The mixture A₄B₂ in a three-dimensional trap, with Gaussian forces

Four bosons A of mass 1 and two bosons B of mass 6 move in ℝ³, each with p²/2m + ½mx² (ħ = ω = 1). A pair at distance r has V = exp(−r²/2.25) for AA, V = −exp(−r²/2.25) for AB and V = exp(−r²/2.25) for BB. E is the ground-state energy.

Bounds, including those on the pairs' levels, are rounded outwards (lower ones down, upper ones up). The gap and percentages come from the printed numbers.

The total mass is 4 + 12 = 16. Post's identity makes H − 3/2 a sum of pair terms ½wp² + ½kr² + V, with k = mm′/16 and w = (m + m′)²/(16mm′). Bazley's projection certifies their levels.
pair | number | k | w | √(wk) | first order | level ≥
AA | 6 | 1/16 | 1/4 | 0.1250 | 0.1875 + 0.3852 | 0.3929
AB | 8 | 3/8 | 49/96 | 0.4375 | 0.6563 − 0.5344 | 0.0682
BB | 1 | 9/4 | 1/4 | 0.7500 | 1.1250 + 0.8128 | 1.9254
So E ≥ 1.5 + 6 × 0.3929 + 8 × 0.0682 + 1.9254 = 6.3284.

The internal kinetic energy of A₄ and B₂ can be reshared, since any normalized mix of pᵢ − P/N, pⱼ − P′/N′ and two species' relative momentum is conjugate to r, with P and P′ their total momenta. A share s from N bosons of total mass M gives like pairs w = 4s/M, and n unlike pairs √w = Σ√(s(N − 1)²/Mn) + √((M + M′)²/16MM′n). A gives 0.079 (was 1/4) to AA and 0.921 (was 3/4) to AB; B gives 0.482 (was 1/4) to AB and 0.518 (was 3/4) to BB (0.34 s to optimize).
pair | w, rounded down | √(wk) | first order | level ≥
AA | 0.079 × 1 ≥ 0.079000 | 0.07027 | 0.1054 + 0.5445 | 0.3352
AB | [√(0.921 × 9/32) + √(0.482 × 1/96) + √(1/24)]² ≥ 0.61455 | 0.48006 | 0.7201 − 0.5088 | 0.1595
BB | 0.518 × 1/3 ≥ 0.17266 | 0.62329 | 0.9349 + 0.8402 | 1.7635
Now E ≥ 1.5 + 6 × 0.3352 + 8 × 0.1595 + 1.7635 = 6.5507.

From above take exp(−½Σar²), with a = −0.013 for AA, 0.51 for AB and 2 for BB. A pair has ⟨r²⟩ = (3/2)R and ⟨exp(−r²/2.25)⟩ = (1 + R/2.25)^(−3/2), where R is its resistance in a network of conductances a. Modes within A have stiffness −4 × 0.013 + 2 × 0.51 = 0.968 and within B have stiffness 4 × 0.51 + 2 × 2 = 6.04. Energies are rounded up.
pair | R | (3/4)a(1/m + 1/m′) | (3/4)kR | ⟨V⟩ | all such pairs
AA | 2/0.968 ≈ 2.0661 | −0.0195 | 0.0969 | 0.3764 | 2.7228
AB | (3/4)/0.968 + (1/2)/6.04 + 1/4.080 ≈ 1.1027 | 0.4463 | 0.3102 | −0.5497 | 1.6544
BB | 2/6.04 ≈ 0.3311 | 0.5000 | 0.5588 | 0.8139 | 1.8727
With the centre of mass, E ≤ 7.7499.

So 6.5507 ≤ E ≤ 7.7499. The gap 1.1992 is 16% of the trial state's Σ|⟨V⟩| = 7.47, and resharing closed 16% of Post's. Gaussians of the unrounded widths overshoot the reshared levels by totals of 1.0006 for AA, 0.1520 for AB and 0.0003 for BB, leaving 0.0463 for the trial state's extra kinetic energy and rounding. Attraction wins, as E is below the free 9.

Changing only AB gives:
V for AB | A's share to AB | Post | reshared | upper
exp(−r²/2.25) | 0.74 | 14.761 | 14.767 | 15.300
−0.5 exp(−r²/2.25) | 0.9 | 8.779 | 8.899 | 9.878
−2 exp(−r²/2.25) | 0.95 | 0.987 | 1.458 | 3.049